The spin of seven strongly repelling electrons on an eight-dot piece of the triangular lattice

The dots, with one orbital each, lie on a triangular grid:

 1       2
   3   4   5   6
     7       8

The 10 nearest-neighbour bonds are 3–4–5–6, 1–3, 2–4, 2–5, 3–7, 4–7, 5–8 and 6–8. The Hamiltonian is H = −Σ tᵢⱼhᵢⱼ + U Σ nᵢ↑nᵢ↓, where hᵢⱼ = Σσ (c†ᵢσ cⱼσ + h.c.) hops along a bond. The hopping tᵢⱼ is 0.5 on 4–5, and 1 on the other bonds.

This finite Hubbard model holds seven electrons, and E(S) is its lowest energy with total spin S. Which spin does the ground state have at large U, and from which U on can that be proved?

Each U that suffices for the proof is rounded up, as are bounds marked ≤. Ratios come from the printed numbers.

The one-electron levels are −2.60656, −1.95118, −0.70454, −0.09281, 1, 1.25782, 1.46174 and 1.63553. The fully polarized state fills the lowest seven, for an energy of −1.6355 at any U. There is one hole, and the product of the matrix elements −t is negative around the loop through dots 2, 4 and 5, so Nagaoka's sign condition fails. Let T be the hopping, P project on states with no doubly occupied dot, and Q = 1 − P. At U = ∞ only PTP is left.

S | multiplets in P | in Q | lowest of T | lowest of PTP
1/2 | 112 | 2240 | −10.6174 | −2.6066
3/2 | 112 | 1232 | −8.9128 | −2.4945
5/2 | 48 | 168 | −5.7038 | −2.3039
7/2 | 8 | 0 | −1.6355 | −1.6355

The doublet wins at U = ∞, and since that state feels no repulsion, its energy E* ≈ −2.6066 is an upper bound at every U. For another spin, let γ be the height of PTP above E*, and κ the depth of T below E*, so that Q(H − E*)Q ≥ U − κ. With B = QTP, the Schur complement shows that this spin lies above E* once U > κ + ‖B(PTP − E*)⁻¹B†‖, and more crudely once U > κ + ‖B‖²/γ. For S = 3/2 the crude value is about 6.3062 + 18.75/0.1121. Keeping all of QHQ gives the exact U at which the spin passes E*. Each value is rounded up and verified (2.1 s in all), and covers every larger U. S = 7/2 has no states in Q, and stays above E*.

S | κ | γ | ‖B‖² | U that suffices: crude | with the resolvent | with all of QHQ
3/2 | 6.3062 | 0.1121 | 18.75 | 174 | 154 | 146
5/2 | 3.0972 | 0.3027 | 10.59 | 38.1 | 35.6 | 30.8

So the ground state is a doublet for every U ≥ 146. The crude test asks for 1.19 times that, and the resolvent for 1.05 times. The doublet's own energy is lower at finite U, and an upper bound found at one U holds for all smaller U. Using it in place of E* extends the proof a step at a time.

from U | E(1/2) ≤ | first other spin to reach it | proved down to U
146 | −2.7497 | 3/2 | 64.7
64.7 | −2.9292 | 3/2 | 38.2
38.2 | −3.1509 | 3/2 | 25.3
25.3 | −3.4226 | 3/2 | 17.8
17.8 | −3.7528 | 3/2 | 12.9
12.9 | −4.1586 | 3/2 | 9.47
9.47 | −4.6583 | 3/2 | 6.92
6.92 | −5.2806 | 3/2 | 4.93

Together these prove S = 1/2 for all U ≥ 4.93, where we stop. Uncertified values of E(S) − E*, for the spins that depend on U, are:

U | S = 1/2 | S = 3/2 | S = 5/2
5 | −3.420 | −2.647 | −1.088
10 | −1.955 | −1.473 | −0.532
20 | −1.025 | −0.715 | −0.152
50 | −0.417 | −0.219 | 0.113
100 | −0.209 | −0.052 | 0.207
200 | −0.105 | 0.031 | 0.255
500 | −0.042 | 0.080 | 0.283

Other electron numbers N < 8 go the same way. Near ties at U = ∞ are left undecided.

N | E* | other S | κ | γ | ‖B‖² | U with the resolvent | with all of QHQ
2 | −4.6169 (S = 0) | 1 | −0.0592 | 0.0592 | 0.00 | 0 | 0
3 | −5.5431 (S = 1/2) | 3/2 | −0.2808 | 0.2808 | 0.00 | 0 | 0
4 | −5.8253 (S = 0) | 1 | 2.0435 | 0.1681 | 11.50 | 49 | 44.1
4 | the same | 2 | −0.4702 | 0.4702 | 0.00 | 0 | 0
5 | −5.4169 (S = 1/2) | 3/2 | 2.5448 | 0.2435 | 11.55 | 44 | 39.5
5 | the same | 5/2 | −1.0618 | 1.0618 | 0.00 | 0 | 0
6 | −4.517 (S = 0 or 1, within 0.01) | – | – | – | – | – | –